Symmetry sectors of the t–J model on a star with three arms

The bonds ⟨ij⟩ are 1–2, 1–3, 1–4. N electrons, at most one to a site, hop with amplitude −t and interact by Σ J(Sᵢ·Sⱼ − nᵢnⱼ/4). Enclose the lowest eigenvalue E₀, and find its symmetry, for
  (a) N = 2; t = 1; J = 4
  (b) N = 2; t = 2; J = 1
  (c) N = 2; t = 3; J = 1
  (d) N = 2; t = 1; J = 1

The distance from E₀ to the levels of any other sector is rounded down.

(a) Label an empty site 0, and order the creation operators by site, ↑ before ↓. A symmetry relabels them, and reordering gives a sign. Take Sᶻ = 0, which every multiplet has. Split the 12 states by their signs under the site swap (2 3) and ↑ ↔ ↓. In a sector, the amplitudes of a few configurations fix the rest, and each row below gives Hψ at one of them.

Sector (+ +), on ↑↓00, ↑00↓, 0↑0↓: [[0, 0, 1], [0, 0, −2], [1, −1, 0]]. Each diagonal entry, less the sizes of the rest of its row, gives the start of a Gershgorin disc: −1, −2, −2. So no level is below −2.

Sector (+ −), on ↑↓00, ↑00↓, 0↑↓0, 0↑0↓: [[−4, 0, −1, −1], [0, −4, 0, −2], [−2, 0, 0, 0], [−1, −1, 0, 0]]. Its characteristic polynomial is x⁴ + 8x³ + 11x² − 20x + 4 = (x² + 4x − 4)(x² + 4x − 1). The factor x² + 4x − 4 first vanishes at −2 − 2√2 ≈ −4.83 and x² + 4x − 1 first vanishes at −2 − √5 ≈ −4.24. The lowest root is −2 − 2√2 ≈ −4.8284.

Sector (− +), on ↑↓00, 0↑↓0, 0↑0↓: [[0, 1, 1], [2, 0, 0], [1, 0, 0]]. Gershgorin's discs start at −2, −2, −1. So no level is below −2.

Sector (− −), on ↑↓00, 0↑0↓: [[−4, −1], [−1, 0]]. Its polynomial is x² + 4x − 1. The lowest root is −2 − √5 ≈ −4.2361.

So E₀ = −2 − 2√2 ≈ −4.8284, in sector (+ −). Every level of the other sectors is at least 0.59 higher. Under ↑ ↔ ↓, total spin S has the sign (−1)^(N/2 − S), and only S = 0 and 1 occur. The spin is 0.

(b) Split the 12 states by their signs under the site swap (2 3) and ↑ ↔ ↓.

Sector (+ +), on ↑↓00, ↑00↓, 0↑0↓: [[0, 0, 2], [0, 0, −4], [2, −2, 0]]. Gershgorin's discs start at −2, −4, −4. So no level is below −4.

Sector (+ −), on ↑↓00, ↑00↓, 0↑↓0, 0↑0↓: [[−1, 0, −2, −2], [0, −1, 0, −4], [−4, 0, 0, 0], [−2, −2, 0, 0]]. Its polynomial is x⁴ + 2x³ − 19x² − 20x + 64 = (x² + x − 16)(x² + x − 4). The factor x² + x − 16 first vanishes at −1/2 − √65/2 ≈ −4.53 and x² + x − 4 first vanishes at −1/2 − √17/2 ≈ −2.56. The lowest root is −1/2 − √65/2 ≈ −4.5311.

Sector (− +), on ↑↓00, 0↑↓0, 0↑0↓: [[0, 2, 2], [4, 0, 0], [2, 0, 0]]. Gershgorin's discs start at −4, −4, −2. So no level is below −4.

Sector (− −), on ↑↓00, 0↑0↓: [[−1, −2], [−2, 0]]. Gershgorin's discs start at −3, −2. So no level is below −3.

So E₀ = −1/2 − √65/2 ≈ −4.5311, in sector (+ −). Every level of the other sectors is at least 0.53 higher. The spin is 0.

(c) Split the 12 states by their signs under the site swap (2 3) and ↑ ↔ ↓.

Sector (+ +), on ↑↓00, ↑00↓, 0↑0↓: [[0, 0, 3], [0, 0, −6], [3, −3, 0]]. Gershgorin's discs start at −3, −6, −6. So no level is below −6.

Sector (+ −), on ↑↓00, ↑00↓, 0↑↓0, 0↑0↓: [[−1, 0, −3, −3], [0, −1, 0, −6], [−6, 0, 0, 0], [−3, −3, 0, 0]]. Its polynomial is x⁴ + 2x³ − 44x² − 45x + 324 = (x² + x − 36)(x² + x − 9). The factor x² + x − 36 first vanishes at −1/2 − √145/2 ≈ −6.52 and x² + x − 9 first vanishes at −1/2 − √37/2 ≈ −3.54. The lowest root is −1/2 − √145/2 ≈ −6.5208.

Sector (− +), on ↑↓00, 0↑↓0, 0↑0↓: [[0, 3, 3], [6, 0, 0], [3, 0, 0]]. Gershgorin's discs start at −6, −6, −3. So no level is below −6.

Sector (− −), on ↑↓00, 0↑0↓: [[−1, −3], [−3, 0]]. Gershgorin's discs start at −4, −3. So no level is below −4.

So E₀ = −1/2 − √145/2 ≈ −6.5208, in sector (+ −). Every level of the other sectors is at least 0.52 higher. The spin is 0.

(d) Split the 12 states by their signs under the site swap (2 3) and ↑ ↔ ↓.

Sector (+ +), on ↑↓00, ↑00↓, 0↑0↓: [[0, 0, 1], [0, 0, −2], [1, −1, 0]]. Gershgorin's discs start at −1, −2, −2. So no level is below −2.

Sector (+ −), on ↑↓00, ↑00↓, 0↑↓0, 0↑0↓: [[−1, 0, −1, −1], [0, −1, 0, −2], [−2, 0, 0, 0], [−1, −1, 0, 0]]. Its polynomial is x⁴ + 2x³ − 4x² − 5x + 4 = (x² + x − 4)(x² + x − 1). The factor x² + x − 4 first vanishes at −1/2 − √17/2 ≈ −2.56 and x² + x − 1 first vanishes at −1/2 − √5/2 ≈ −1.62. The lowest root is −1/2 − √17/2 ≈ −2.5616.

Sector (− +), on ↑↓00, 0↑↓0, 0↑0↓: [[0, 1, 1], [2, 0, 0], [1, 0, 0]]. Gershgorin's discs start at −2, −2, −1. So no level is below −2.

Sector (− −), on ↑↓00, 0↑0↓: [[−1, −1], [−1, 0]]. Gershgorin's discs start at −2, −1. So no level is below −2.

So E₀ = −1/2 − √17/2 ≈ −2.5616, in sector (+ −). Every level of the other sectors is at least 0.56 higher. The spin is 0.